Interpolating in the repulsion: masses 3/2, 1 and ∞ and charges −1, −0.9 and 1.2

In the 3D continuum (ħ = 1), three particles with masses 3/2, 1 and ∞ and charges −1, −0.9 and 1.2 have
H = p₁²/3 + p₂²/2 + 0.9/r₁₂ − 1.2/r₁₃ − 1.08/r₂₃.
E is the bottom of the spectrum, with particle 3 fixed.

Final and intermediate bounds are rounded outwards (lower ones down, upper ones up), with their coefficients rounded in the safe direction. Gaps come from the printed bounds.

1. Bazley's bound. Without 0.9/r₁₂ the ground state is exp(−1.8r₁₃ − 1.08r₂₃), at −1.08 − 0.5832 = −1.6632, and the next level is 0.4374 higher. That alone gives E ≥ −1.6632. The bare ground state has ⟨r₁₂⟩ = 3/3.6 + 3/2.16 − (3·1.8² + 7·1.8·1.08 + 3·1.08²)/(2·2.88³) ≤ 1.661, so by Cauchy–Schwarz 0.9/r₁₂ is at least 0.9/1.661 times its projector. That lifts this one state and leaves the next level where it is.
E ≥ −1.6632 + min(0.9/1.661, 0.4374) = −1.2258. Let E(c) be the energy with c/r₁₂ as the repulsion. The same value −1.2258 already bounds E(0.727), since 0.4374·1.661 ≤ 0.727, so the rest of the repulsion has gone unused.

2. A coupling at which nothing binds. Below the threshold, the deeper atom's energy, E(c) would be an eigenvalue (HVZ theorem), with an eigenfunction ψ. Following Lieb, take the inner product of its equation with r₁₃ψ. The p₁² term is positive by Hardy's inequality, particle 2's atom minus E(c) is positive, and particle 1's attraction gives minus its coupling. Adding the same for r₂₃ψ, c⟨(r₁₃ + r₂₃)/r₁₂⟩ is less than the sum of the attractive couplings, and it is at least c by the triangle inequality. At c = 1.2 + 1.08 = 2.28 no eigenvalue can lie below the threshold, so E(2.28) = −1.08.

3. Chords. E(c) is an infimum of linear functions, so it lies above its chords. More is true: after the best dilation a state has √(−⟨H⟩) = (net attraction)/(2√(kinetic energy)), which is linear in c, so their supremum √(−E) is convex and lies below its chords.
On the chord from c = 0 to 2.28, E = E(0.9) gives the far end the weight 0.9/2.28 = 15/38:
E ≥ −(23/38)·1.6632 − (15/38)·1.08 ≥ −1.4330,
E ≥ −((23/38)·√1.6632 + (15/38)·√1.08)² ≥ −1.4181.
On the chord from c = 0.727 to 2.28, E = E(0.9) gives the far end the weight (0.9 − 0.727)/(2.28 − 0.727) = 173/1553:
E ≥ −(1380/1553)·1.2258 − (173/1553)·1.08 ≥ −1.2096,
E ≥ −((1380/1553)·√1.2258 + (173/1553)·√1.08)² ≥ −1.2092.

4. A trial state. Any state's mean energy bounds E from above. Put r₁₂ = x + y, r₁₃ = x + z, r₂₃ = y + z, with volume r₁₂r₁₃r₂₃ dx dy dz. For the weight exp(−αx − βy − γz), let Π = αβγ. In units of 1/Π³, the overlap (the integral of 1) is 2(α + β + γ)(αβ + αγ + βγ) − 4Π, and the integral of 1/r₁₂ is 2α²β² + (α + β + γ)Π. By parts, ψ = e^(−F) has ⟨p²⟩ = ⟨∇²F⟩/2. Between two exponentials with exponents a, b and a′, b′ at a particle, its p² gives (a + b)(a′ + b′) − (ab′ + a′b)(1 − cos θ), with θ the angle there, and the integral of 1 − cos θ₁ is 4α²(β + γ). Take ψ = φ + 0.9χ, with φ = exp(−6r₁₃ − r₂₃) and χ = exp(2r₁₂ − 6r₁₃ − 5r₂₃).
φ² has (α, β, γ) = (12, 2, 14), Π = 336 and overlap 2·28·220 − 4·336 = 10976. 1/r₁₂ gives 2·24² + 9408 = 10560, 1/r₁₃ gives 2·168² + 9408 = 65856 and 1/r₂₃ gives 2·28² + 9408 = 10976.
Then p₁² gives 6·65856 = 395136 and p₂² gives 10976. The kinetic energy is (1/3)·395136 + (1/2)·10976 = 137200 and the net attraction is −0.9·10560 + 1.2·65856 + 1.08·10976 = 81377.28.
φχ has (α, β, γ) = (10, 4, 18), Π = 720 and overlap 2·32·292 − 4·720 = 15808. 1/r₁₂ gives 2·40² + 23040 = 26240, 1/r₁₃ gives 2·180² + 23040 = 87840 and 1/r₂₃ gives 2·72² + 23040 = 33408. The three 1 − cos θ give 8800, 1792 and 18144.
Then p₁² gives 24·15808 + 12·8800 = 484992 and p₂² gives 3·15808 + 2·1792 = 51008. The kinetic energy is (1/3)·484992 + (1/2)·51008 = 187168 and the net attraction is −0.9·26240 + 1.2·87840 + 1.08·33408 = 117872.64.
χ² has (α, β, γ) = (8, 6, 22), Π = 1056 and overlap 2·36·356 − 4·1056 = 21408. 1/r₁₂ gives 2·48² + 38016 = 42624, 1/r₁₃ gives 2·176² + 38016 = 99968 and 1/r₂₃ gives 2·132² + 38016 = 72864.
Then p₁² gives −2·42624 + 6·99968 = 514560 and p₂² gives −2·42624 + 5·72864 = 279072. The kinetic energy is (1/3)·514560 + (1/2)·279072 = 311056 and the net attraction is −0.9·42624 + 1.2·99968 + 1.08·72864 = 160293.12.
Relative to φ², the other two have the weights 1.8·(7/15)³ ≈ 0.1829333 and 0.81·(7/22)³ ≈ 0.02609222. The sums are about 14426.39 for the norm, 179555.4 for the kinetic energy and 107122.5 for the attraction.
Multiplying the exponents by λ gives ⟨H⟩ ≤ 12.4464λ² − 7.42545λ. At λ ≈ 0.2983, E ≤ −7.42545²/(4·12.4464) ≤ −1.1074.

Result: −1.2092 ≤ E ≤ −1.1074. Relative to the threshold's magnitude, 1.08, the gaps are 51.5% (no repulsion), 11.0% (Bazley), 30.1% (chord from 0), 28.8% (its square-root form), 9.5% (chord from 0.727) and 9.4% (square-root chord from 0.727). A large basis gives −1.1094 (uncertified), 0.0998 above the lower bound and 0.002 below the upper. The last particle's binding energy is between 0.0274 and 0.1292.

Second case. Three particles with masses 3/2, 1 and ∞ and charges −1, −0.8 and 1.2 have
H = p₁²/3 + p₂²/2 + 0.8/r₁₂ − 1.2/r₁₃ − 0.96/r₂₃.

1. Bazley's bound. Without 0.8/r₁₂ the ground state is exp(−1.8r₁₃ − 0.96r₂₃), at −1.08 − 0.4608 = −1.5408, and the next level is 0.3456 higher. That alone gives E ≥ −1.5408. The bare ground state has ⟨r₁₂⟩ = 3/3.6 + 3/1.92 − (3·1.8² + 7·1.8·0.96 + 3·0.96²)/(2·2.76³) ≤ 1.812, so by Cauchy–Schwarz 0.8/r₁₂ is at least 0.8/1.812 times its projector.
E ≥ −1.5408 + min(0.8/1.812, 0.3456) = −1.1952. The same value −1.1952 already bounds E(0.627), since 0.3456·1.812 ≤ 0.627, so the rest of the repulsion has gone unused.

2. A coupling at which nothing binds. At c = 1.2 + 0.96 = 2.16 no eigenvalue can lie below the threshold, so E(2.16) = −1.08.

3. Chords.
On the chord from c = 0 to 2.16, E = E(0.8) gives the far end the weight 0.8/2.16 = 10/27:
E ≥ −(17/27)·1.5408 − (10/27)·1.08 = −2569/1875 ≥ −1.3702,
E ≥ −((17/27)·√1.5408 + (10/27)·√1.08)² ≥ −1.3607.
On the chord from c = 0.627 to 2.16, E = E(0.8) gives the far end the weight (0.8 − 0.627)/(2.16 − 0.627) = 173/1533:
E ≥ −(1360/1533)·1.1952 − (173/1533)·1.08 ≥ −1.1822,
E ≥ −((1360/1533)·√1.1952 + (173/1533)·√1.08)² ≥ −1.1820.

4. A trial state. Take ψ = φ + χ/2, with φ = exp(−7r₁₃ − r₂₃) and χ = exp(3r₁₂ − 7r₁₃ − 6r₂₃).
φ² has (α, β, γ) = (14, 2, 16), Π = 448 and overlap 2·32·284 − 4·448 = 16384. 1/r₁₂ gives 2·28² + 14336 = 15904, 1/r₁₃ gives 2·224² + 14336 = 114688 and 1/r₂₃ gives 2·32² + 14336 = 16384.
Then p₁² gives 7·114688 = 802816 and p₂² gives 16384. The kinetic energy is (1/3)·802816 + (1/2)·16384 = 827392/3 and the net attraction is −0.8·15904 + 1.2·114688 + 0.96·16384 = 140631.04.
φχ has (α, β, γ) = (11, 4, 21), Π = 924 and overlap 2·36·359 − 4·924 = 22152. 1/r₁₂ gives 2·44² + 33264 = 37136, 1/r₁₃ gives 2·231² + 33264 = 139986 and 1/r₂₃ gives 2·84² + 33264 = 47376. The three 1 − cos θ give 12100, 2048 and 26460.
Then p₁² gives 28·22152 + 21·12100 = 874356 and p₂² gives 3·22152 + 3·2048 = 72600. The kinetic energy is (1/3)·874356 + (1/2)·72600 = 327752 and the net attraction is −0.8·37136 + 1.2·139986 + 0.96·47376 = 183755.36.
χ² has (α, β, γ) = (8, 6, 26), Π = 1248 and overlap 2·40·412 − 4·1248 = 27968. 1/r₁₂ gives 2·48² + 49920 = 54528, 1/r₁₃ gives 2·208² + 49920 = 136448 and 1/r₂₃ gives 2·156² + 49920 = 98592.
Then p₁² gives −3·54528 + 7·136448 = 791552 and p₂² gives −3·54528 + 6·98592 = 427968. The kinetic energy is (1/3)·791552 + (1/2)·427968 = 1433504/3 and the net attraction is −0.8·54528 + 1.2·136448 + 0.96·98592 = 214763.52.
Relative to φ², the other two have the weights (16/33)³ ≈ 0.1139772 and (1/4)·(14/39)³ ≈ 0.01156459. The sums are about 19232.3 for the norm, 318680 for the kinetic energy and 164059 for the attraction.
Multiplying the exponents by λ gives ⟨H⟩ ≤ 16.5701λ² − 8.53038λ. At λ ≈ 0.2574, E ≤ −8.53038²/(4·16.5701) ≤ −1.0978.

Result: −1.1820 ≤ E ≤ −1.0978. Relative to the threshold's magnitude, 1.08, the gaps are 41.0% (no repulsion), 9.0% (Bazley), 25.2% (chord from 0), 24.3% (its square-root form), 7.8% (chord from 0.627) and 7.8% (square-root chord from 0.627). A large basis gives −1.0995 (uncertified). The last particle's binding energy is between 0.0178 and 0.102.